Spin conditions in density-matrix bounds: AsO, (11e, 8o)

The bond length is set to 1.62 Å. H is the Coulomb Hamiltonian of 11 electrons in the 8 natural orbitals of a ²B₂ CASSCF/def2-TZVP solution, with 15 inner orbitals (8 a₁, 1 a₂, 3 b₁, 3 b₂) kept full. This finite model is defined by its integrals in double precision, and its lower bounds say nothing about the continuum.

Orbitals (C2v labels; main atomic weights):
1 (a₁): mainly s (σ); O 2s 83%, As 4s 13%
2 (a₁): σ on As; As 4s 77%, As 4p 9%
3 (b₂): π; O 2p 76%, As 4p 23%
4 (a₁): σ; O 2p 70%, As 4p 26%
5 (b₁): π; O 2p 71%, As 4p 28%
6 (b₂): π*; As 4p 77%, O 2p 22%
7 (b₁): π*; As 4p 65%, O 2p 28%
8 (a₁): σ*; As 4p 49%, O 2p 18%, non-valence 16%

The determinant Φ with occupations |22222100⟩ and unpaired spins up lies at −2309.0359 hartree. E is H's lowest doublet eigenvalue, in millihartree (mEh) from there, and −E will be called the correlation energy. How much does each way of imposing the spin tighten the lower bound, and can the bounds order the doublet and the quartet of this H?

Energy bounds are rounded outwards (lower ones down, upper ones up). The gaps and percentages that follow come from the printed numbers.

⟨H⟩ is linear in the one- and two-electron density matrices (the moments), so its minimum under conditions that every state obeys is a lower bound, here certified in interval arithmetic. The minimizing moments are called the optimum. With annihilators a, occupations n = a†a and their total N, ⟨B†B⟩ ≥ 0 for any linear combination B of monomials aa (D), a†a† (Q) or a†a (G). For aaa (T1) or a†aa (T2), the three-electron terms cancel in ⟨B†B + BB†⟩ ≥ 0. T2′ is ⟨B†B + CC†⟩ ≥ 0, where C is of type a†aa and B adds single annihilators to it.

Full CI (252 ²B₂ functions) gives a state Ψ with the leading weights |22222100⟩ 0.925, |22220120⟩ 0.025, |22121210⟩ 0.015, |22211111⟩ 0.015, |22112201⟩ 0.0059, |22202102⟩ 0.0057 and occupations 1.998, 1.995, 1.975, 1.964, 1.912, 1.025, 0.092, 0.039. Ψ proves E ≤ −107.496 and is numerically exact, so a lower bound's gap to that is its own slack. The lowest quartet (⁴B₂, led by |22221110⟩ 0.962, |22121210⟩ 0.013) is at most 100.703 and the lowest sextet (⁶A₁, led by |22121111⟩ 0.992, |22111112⟩ 0.0052) is at most 597.2.

With only ⟨X(N − 11)⟩ = 0, for X = 1 or a†a, every spin is admitted. ⟨X(S_z − 1/2)⟩ = 0 admits every S ≥ 1/2. ⟨S²⟩ = 3/4 can also be put on spin-averaged moments. One can also fix ⟨S²⟩ together with any S_z of the doublet. In the top component, S_z = 1/2, which is Ψ's and has 6 ↑ and 5 ↓ electrons, ⟨S₋S₊⟩ = 3/4 − 1/2×3/2 = 0, so ⟨XS₊⟩ = 0 as well.

Lower bounds on E, with gaps over the correlation energy (– was not run):
imposed | moments | DQG | DQG+T1 | DQG+T1+T2′ | seconds | ⟨S²⟩ at DQG
no spin | 352 | −117.98 (9.8%) | −115.93 (7.8%) | −108.474 (0.91%) | 0.2/0.4/2.8 | 0.76
S², averaged | 352 | −117.92 (9.7%) | −115.84 (7.8%) | −108.463 (0.90%) | 0.2/0.3/2.9 | 0.75
S_z = 1/2 alone | 876 | −114.81 (6.8%) | −113.16 (5.3%) | – | 1.4/1.9 | 0.76
S², S_z = 1/2, S₊ | 876 | −114.47 (6.5%) | −112.93 (5.1%) | −108.066 (0.53%) | 0.8/1.8/11 | 0.75

The top component closes 33% of the averaged DQG gap. In a true doublet, the projection theorem gives that component's n↑, n↓ = n/2 ± 2/3 ⟨s·S⟩ for an orbital with occupation n and spin s. At the DQG optima (uncertified):
orbital | n↑, n↓ in Ψ | top component | averaged n | averaged ⟨s·S⟩ | implied n↑, n↓
1 | 0.999, 0.999 | 0.999, 0.999 | 1.997 | −0.001 | 0.998, 0.999
2 | 0.998, 0.997 | 0.995, 0.995 | 1.990 | −0.002 | 0.994, 0.996
3 | 0.999, 0.976 | 0.998, 0.972 | 1.969 | 0.010 | 0.991, 0.978
4 | 0.981, 0.982 | 0.980, 0.979 | 1.958 | 0.007 | 0.984, 0.974
5 | 0.955, 0.958 | 0.950, 0.954 | 1.900 | 0.009 | 0.956, 0.944
6 | 1.000, 0.025 | 0.998, 0.031 | 1.029 | 0.733 | 1.003, 0.026
7 | 0.049, 0.043 | 0.058, 0.048 | 0.113 | 0.003 | 0.059, 0.055
8 | 0.020, 0.019 | 0.022, 0.021 | 0.044 | −0.011 | 0.015, 0.029
No doublet has n₆↑ = 1.003.

With S_z = 1/2 alone, the DQG optimum breaks ⟨XS₊⟩ = 0 for X = a†₈↓a₈↑.
term of XS₊ | Ψ | that optimum
a†₁↑a†₈↓a₈↑a₁↓ | 0.000 | 0.000
a†₂↑a†₈↓a₈↑a₂↓ | 0.000 | 0.000
a†₃↑a†₈↓a₈↑a₃↓ | 0.000 | 0.000
a†₄↑a†₈↓a₈↑a₄↓ | −0.010 | −0.010
a†₅↑a†₈↓a₈↑a₅↓ | 0.002 | 0.002
a†₆↑a†₈↓a₈↑a₆↓ | 0.000 | −0.001
a†₇↑a†₈↓a₈↑a₇↓ | −0.003 | −0.006
n₈↓ − n₈↑n₈↓ | 0.011 | 0.010
sum | 0.000 | −0.005

Even in the top component, the DQG optimum violates T1, for example on orbitals 2 [σ on As], 5 [π] and 7 [π*]. Take B₁ = a₅↓a₂↓a₂↑ and B₂ = a₇↓a₇↑a₅↓ (braces are anticommutators).
rounded mean of | Ψ | DQG
{B₁†, B₁} = n₂↑n₂↓n₅↓ + (1−n₂↑)(1−n₂↓)(1−n₅↓) = 1 − n₂↑ − n₂↓ − n₅↓ + n₂↑n₂↓ + n₂↑n₅↓ + n₂↓n₅↓ | 0.9551 | 0.9535
{B₂†, B₂} = n₅↓n₇↑n₇↓ + (1−n₅↓)(1−n₇↑)(1−n₇↓) | 0.0028 | 0.0013
{B₁†, B₂} = [n₅↓ + (1−n₅↓)]a†₂↑a†₂↓a₇↓a₇↑ = a†₂↑a†₂↓a₇↓a₇↑ | −0.0395 | −0.0509
In the last column the cross term's size exceeds the Cauchy–Schwarz limit √(0.9535×0.0013) = 0.0352. For B = B₁ + 13B₂, ⟨B†B + BB†⟩ = 0.9535 + 169×0.0013 − 26×0.0509 = −0.1502, against 0.4013 in Ψ. Alone, this 2×2 block gives E ≥ −114.44, closing 0.4% of the gap.

There too, the DQG optimum violates T2, for example on orbitals 4 [σ], 7 [π*] and 8 [σ*]. Take B₁ = a†₇↑a₈↓a₄↑ and B₂ = a†₇↓a₈↓a₄↓.
rounded mean of | Ψ | DQG
{B₁†, B₁} = n₄↑(1−n₇↑)n₈↓ + (1−n₄↑)n₇↑(1−n₈↓) = n₇↑ − n₄↑n₇↑ + n₄↑n₈↓ − n₇↑n₈↓ | 0.0092 | 0.0077
{B₂†, B₂} = n₄↓(1−n₇↓)n₈↓ + (1−n₄↓)n₇↓(1−n₈↓) | 0.0023 | 0.0000
{B₁†, B₂} = −[n₈↓ + (1−n₈↓)]a†₄↑a†₇↓a₇↑a₄↓ = −a†₄↑a†₇↓a₇↑a₄↓ | −0.0019 | −0.0046
In the last column B₂ has a mean square of about zero, which by Cauchy–Schwarz leaves no room for such a cross term. For B = B₁ + 2B₂, ⟨B†B + BB†⟩ = 0.0077 + 4×0.0000 − 4×0.0046 = −0.0107, against 0.0108 in Ψ. Alone, this 2×2 block gives E ≥ −114.40, closing 1.0% of the gap.

With averaged moments, the DQG optimum violates T1, for example on orbitals 5 [π] and 6, 7 [π*]. Take B₁ = a₆↓a₆↑a₅↑ and B₂ = a₇↓a₇↑a₅↑.
rounded mean of | averaged Ψ | DQG
{B₁†, B₁} = n₅↑n₆↑n₆↓ + (1−n₅↑)(1−n₆↑)(1−n₆↓) = 1 − n₅↑ − n₆↑ − n₆↓ + n₅↑n₆↑ + n₅↑n₆↓ + n₆↑n₆↓ | 0.015 | 0.021
{B₂†, B₂} = n₅↑n₇↑n₇↓ + (1−n₅↑)(1−n₇↑)(1−n₇↓) | 0.003 | 0.005
{B₁†, B₂} = [n₅↑ + (1−n₅↑)]a†₆↑a†₆↓a₇↓a₇↑ = a†₆↑a†₆↓a₇↓a₇↑ | 0.000 | −0.015
In the last column the cross term's size exceeds the Cauchy–Schwarz limit √(0.021×0.005) = 0.010. For B = B₁ + 2B₂, ⟨B†B + BB†⟩ = 0.021 + 4×0.005 − 4×0.015 = −0.019, against 0.027 in the averaged Ψ.

The quartet is bounded with averaged moments and ⟨S²⟩ = 15/4. With the top component's bounds and the two trial energies, that encloses its height above the doublet.
conditions | quartet ≥ | at least | at most
DQG | 78.6 | 78.6 − (−107.496) = 186.096 | 100.703 − (−114.47) = 215.173
DQG+T1 | 88.10 | 88.10 − (−107.496) = 195.596 | 100.703 − (−112.93) = 213.633
DQG+T1+T2′ | 95.68 | 95.68 − (−107.496) = 203.176 | 100.703 − (−108.066) = 208.769
DQG proves that the doublet is the lower of the two in these orbitals, and the last rung pins the splitting to a width of 5.593, or 2.7% of the trial energies' difference.